Closed-form bounds for a 12-site piece of the square lattice in the Hubbard model

The sites, with one orbital each, lie on a square grid:

 1   2   3   4
 5   6   7   8
 9  10  11  12

The 17 nearest-neighbour bonds are 1–2–3–4, 5–6–7–8, 9–10–11–12, 1–5, 2–6, 3–7, 4–8, 5–9, 6–10, 7–11 and 8–12. The Hamiltonian is H = −t Σ hᵢⱼ + U Σ nᵢ↑nᵢ↓, where hᵢⱼ = Σσ (c†ᵢσ cⱼσ + h.c.) hops along a bond. Here t = 1 and U = 3, so energies are in units of t.

We bracket E₀, the lowest energy of this finite lattice model with 12 electrons, from the bond graph and its spectrum. Working figures are rounded, while bounds come from interval arithmetic.

Bounds are rounded outwards (lower ones down, upper ones up), and working figures to the nearest. Gaps and percentages come from the printed bounds.

The graph is bipartite, with the six sites 1, 3, 6, 8, 9 and 11 on one sublattice and six on the other, so by Lieb's theorem the ground state has spin 0. Its adjacency matrix A has no zero eigenvalues, and the eigenvalues are ±x, where y = x² solves y⁶ − 17y⁵ + 90y⁴ − 181y³ + 126y² − 29y + 1 = 0. So x = 3.03225, 2.03225, 1.61803, 0.79618, 0.61803 and 0.20382. Dropping the repulsion gives E₀ ≥ −2Σx ≥ −16.602.

Langer and Mattis's bound splits H − 9 by spin, into two copies of Tσ + 0.75Σsᵢ(nᵢσ − ½), where Tσ is one spin's hopping and sᵢ = 2nᵢ,−σ − 1 = ±1 is conserved. With s the diagonal matrix of those signs, each is at least −½tr√(A² + 0.5625 − 0.75(As + sA)). Changing sign on one sublattice reverses only the last term, so by concavity it can be dropped:
E₀ ≥ 9 − tr√(A² + 0.5625) ≈ 9 − 2(3.1236 + 2.1662 + 1.7834 + 1.0938 + 0.9718 + 0.7772) = −10.8320, and the certified bound is E₀ ≥ −10.833.

Counting closed walks avoids the eigenvalues. From tr A² = 34, Jensen's inequality gives E₀ ≥ 9 − 12√(17/6 + 0.5625) ≥ −13.114. The graph has 17 bonds, 34 two-bond paths, 69 three-bond paths, 14 three-armed stars, six 4-cycles, 28 tailed 4-cycles and seven 6-cycles, so tr A⁴ = 2×17 + 4×34 + 8×6 = 218 and tr A⁶ = 2×17 + 12×34 + 6×69 + 12×14 + 48×6 + 12×28 + 12×7 = 1732. The Gauss rule with these moments of y = x² has nodes at the roots of 365y² − 3343y + 2841, 0.948 and 8.211, with weights 8.885 and 3.115. It can only overestimate √(y + 0.5625), whose fourth derivative is negative, so E₀ ≥ −11.147, which recovers 86% of the 2.281 that Jensen lost.

For upper bounds, let the two spins fill the negative levels of −A with opposite staggered potentials ±Δ. At Δ = 1, with ω = √(x² + Δ²), each eigenvalue ±x contributes −x²/ω to the hopping energy and Δ/ω to the total staggered moment.

x | eigenvalues | ω | x²/ω | Δ/ω
3.03225 | 2 | 3.1929 | 2.8797 | 0.3132
2.03225 | 2 | 2.2650 | 1.8234 | 0.4415
1.61803 | 2 | 1.9021 | 1.3764 | 0.5257
0.79618 | 2 | 1.2782 | 0.4959 | 0.7824
0.61803 | 2 | 1.1756 | 0.3249 | 0.8506
0.20382 | 2 | 1.0206 | 0.0407 | 0.9798

The hopping energy is −13.8820, and the moment per site is m = 0.64887. Each site's double occupancy is (1 − mᵢ²)/4, and uneven moments only lower the total, so this spin-density wave's repulsion is at most 9(1 − m²) ≈ 5.2107, and E₀ ≤ −8.671. A self-consistent unrestricted determinant reaches −8.682, with |n↑ − n↓| = 0.69 (1, 4, 9, 12), 0.62 (6, 7) and 0.61 (2, 3, 5, 8, 10, 11) on the sites in brackets.

The free determinant Φ can also be mixed with Σ(nᵢ↑ − ½)(nᵢ↓ − ½)Φ. Φ's bond orders pᵢⱼ = (sign A)ᵢⱼ are 0.671 (1–2), 0.512 (1–5), 0.585 (2–3), 0.195 (2–6), 0.447 (5–6) and 0.724 (6–7) up to symmetry. Before rounding, they have Σp⁴ = 1.810 over all pairs and Σp³ = 2.732 over bonds. By Wick's theorem the new state has norm² v = (12 + 2×1.810)/16 = 0.976, and lies (16.601 + 2×2.732)/(4v) = 5.652 above Φ. This two-state mixture has about −7.601 + 2.826 − √(2.826² + 9v), and gives E₀ ≤ −8.870.

A product of singlets puts the two-electron ground state on 1–2, 3–4, 5–9, 6–10, 7–11 and 8–12 (1.5 − √6.25 = −1.0000 each). The other 11 bonds average to zero, so E₀ ≤ −6.000.

With the two-state mixture, −10.833 ≤ E₀ ≤ −8.870, a gap of 22% of that state's binding energy from separate sites. The ground state is also a trial state at any other U′, with energy E₀ + (U′ − 3)D, where D = Σ⟨nᵢ↑nᵢ↓⟩. Langer and Mattis's bound is −15.239 at U′ = 0.5 and −6.117 at U′ = 9, so (−6.117 + 8.870)/6 ≤ D ≤ (−8.870 + 15.239)/2.5. The mean double occupancy D/12 therefore lies between 0.038 and 0.213.